The order of the low levels of He₂H₂⁴⁺ (triangle with a tail, R = 1.5 bohr)

Two electrons move in the continuum around fixed nuclei: He(1), He(2) and H(1) form an equilateral triangle of side R, and H(2) is a distance R beyond H(1), on the line from the triangle's centre, where R = 1.5. In atomic units Ĥ = h₁ + h₂ + 1/r₁₂, with h = −∇²/2 − 2/r_He(1) − 2/r_He(2) − 1/r_H(1) − 1/r_H(2). Energies omit the nuclear repulsion, 1/1.5 + 2·2/1.5 + 4/1.5 + 2·2/2.898 ≈ 7.380. The point group is C2v, with He(1) at (0, 0.75, −0.68), He(2) at (0, −0.75, −0.68), H(1) at (0, 0, 0.62) and H(2) at (0, 0, 2.12). Levels are numbered 1¹A₁, 2¹A₁, … in each sector. How much of their order can be proved?

Bounds are rounded outwards (lower ones down, upper ones up). Gaps come from the printed numbers.

The states of h below −0.9 are counted by the eigenvalues above 1 of its Birman–Schwinger kernel. Expanding that in 2024 Sturmians, with a bound on the rest, shows that eigenvalue number 29 is at most 0.96, so there are only 28: 12×a₁ + 7×b₂ + 6×b₁ + 3×a₂. Gaussian orbitals |i⟩ approximate those, and 2×b₁ + 4×a₁ + 2×b₂ + a₂ more allow for correlation. Bounds on their residuals prove h ≥ Σ eᵢ|i⟩⟨i| − 0.9(1 − P), where P projects on all 37. These are the main ones used below, with their radius about the centre of charge, their mean inverse distance from each kind of centre (which shows where they sit) and their e:

orbital | √⟨r²⟩ | ⟨1/r_He(1)⟩ | ⟨1/r_H(1)⟩ | ⟨1/r_H(2)⟩ | e
1a₁ | 1.10 | 1.35 | 0.81 | 0.37 | −4.753
1b₂ | 1.30 | 1.45 | 0.66 | 0.35 | −3.799
2a₁ | 1.39 | 0.70 | 1.32 | 0.69 | −3.158
1b₁ | 1.65 | 0.69 | 0.65 | 0.38 | −2.488
3a₁ | 2.2 | 0.53 | 0.66 | 0.88 | −2.224
4a₁ | 2.2 | 0.59 | 0.52 | 0.45 | −1.951
2b₂ | 2.1 | 0.57 | 0.64 | 0.49 | −1.944
5a₁ | 2.3 | 0.64 | 0.54 | 0.44 | −1.838

Without repulsion a configuration has its bare energy, the sum of its e. A state with an electron outside P is only known to lie above −4.753 − 0.9 = −5.653, a ceiling on every bound from these orbitals. Bazley's projection restores part of the repulsion: by Cauchy–Schwarz, 1/r₁₂ is at least the operator that is (Q r₁₂ Q)⁻¹ on a set Q of configurations and 0 elsewhere, so that replacement lowers every level. Here Q holds all 1369 products, and the true Ĥ in the same space gives upper bounds (22 s). Each gap is relative to the level's distance below the one-electron ion at −4.750.

level | leading configuration (uncertified) | its bare energy | lower | upper | gap
1¹A₁ | (1a₁)² 96% | −4.753 − 4.753 = −9.506 | −8.588 | −8.541 | 1.2%
1³B₂ | 1a₁ 1b₂ over 99% | −4.753 − 3.799 = −8.552 | −7.912 | −7.893 | 0.60%
1¹B₂ | 1a₁ 1b₂ 94% | −4.753 − 3.799 = −8.552 | −7.451 | −7.355 | 3.7%
1³A₁ | 1a₁ 2a₁ 98% | −4.753 − 3.158 = −7.911 | −7.345 | −7.329 | 0.62%
2¹A₁ | 1a₁ 2a₁ 90% | −4.753 − 3.158 = −7.911 | −7.246 | −7.211 | 1.4%
3¹A₁ | (1b₂)² 84% | −3.799 − 3.799 = −7.598 | −6.715 | −6.638 | 4.1%
1³B₁ | 1a₁ 1b₁ 97% | −4.753 − 2.488 = −7.241 | −6.658 | −6.643 | 0.79%
1¹B₁ | 1a₁ 1b₁ 94% | −4.753 − 2.488 = −7.241 | −6.571 | −6.541 | 1.7%
2³A₁ | 1a₁ 3a₁ 96% | −4.753 − 2.224 = −6.977 | −6.514 | −6.497 | 0.97%
4¹A₁ | 1a₁ 3a₁ 88% | −4.753 − 2.224 = −6.977 | −6.451 | −6.410 | 2.5%
2³B₂ | 1b₂ 2a₁ 95% | −3.799 − 3.158 = −6.957 | −6.408 | −6.390 | 1.1%
2¹B₂ | 1b₂ 2a₁ 72% | −3.799 − 3.158 = −6.957 | −6.399 | −6.379 | 1.2%
3³A₁ | 1a₁ 4a₁ 88% | −4.753 − 1.951 = −6.704 | −6.238 | −6.224 | 0.95%
3³B₂ | 1a₁ 2b₂ 93% | −4.753 − 1.944 = −6.697 | −6.228 | −6.211 | 1.2%
5¹A₁ | 1a₁ 4a₁ 82% | −4.753 − 1.951 = −6.704 | −6.192 | −6.164 | 2.0%
3¹B₂ | 1a₁ 2b₂ 67% | −4.753 − 1.944 = −6.697 | −6.161 | −6.116 | 3.3%
4³A₁ | 1a₁ 5a₁ 85% | −4.753 − 1.838 = −6.591 | −6.093 | −6.068 | 1.9%

The same calculation puts every other level at −6.050 or above, so exactly 9·1 + 8·3 = 33 states lie lower, counting each level's spin and spatial degeneracy. The proved order is 1¹A₁ < 1³B₂ < 1¹B₂ < 1³A₁ < 2¹A₁ < {3¹A₁, 1³B₁} < 1¹B₁ < 2³A₁ < 4¹A₁ < {2³B₂, 2¹B₂} < {3³A₁, 3³B₂} < 5¹A₁ < 3¹B₂ < 4³A₁, with overlapping enclosures in braces.

Separate Temple–Lehmann bounds with correlated Gaussians narrow 1¹A₁ to [−8.5453957, −8.5453732], 1³B₂ to [−7.8948987, −7.8948845] and 1¹B₂ to [−7.3662714, −7.3662110].

Where one configuration makes up at least half of both a triplet and a singlet of the same symmetry, the best of these enclosures test Hund's rule. The means are those of the pure configuration in each spin:

configuration | levels | ⟨r₁₂⟩ | ⟨1/r₁₂⟩ | singlet − triplet | lower level
1a₁ 1b₂ | 1³B₂, 1¹B₂ | 1.69, 1.03 | 0.665, 1.32 | [0.5286131, 0.5286877] | triplet
1a₁ 2a₁ | 1³A₁, 2¹A₁ | 1.91, 1.65 | 0.602, 0.799 | [0.083, 0.134] | triplet
1a₁ 1b₁ | 1³B₁, 1¹B₁ | 1.86, 1.65 | 0.622, 0.774 | [0.072, 0.117] | triplet
1a₁ 3a₁ | 2³A₁, 4¹A₁ | 2.43, 2.36 | 0.491, 0.585 | [0.046, 0.104] | triplet
1b₂ 2a₁ | 2³B₂, 2¹B₂ | 1.95, 1.90 | 0.589, 0.678 | [−0.009, 0.029] | undecided
1a₁ 4a₁ | 3³A₁, 5¹A₁ | 2.28, 2.23 | 0.522, 0.620 | [0.032, 0.074] | triplet
1a₁ 2b₂ | 3³B₂, 3¹B₂ | 2.32, 2.29 | 0.508, 0.563 | [0.050, 0.112] | triplet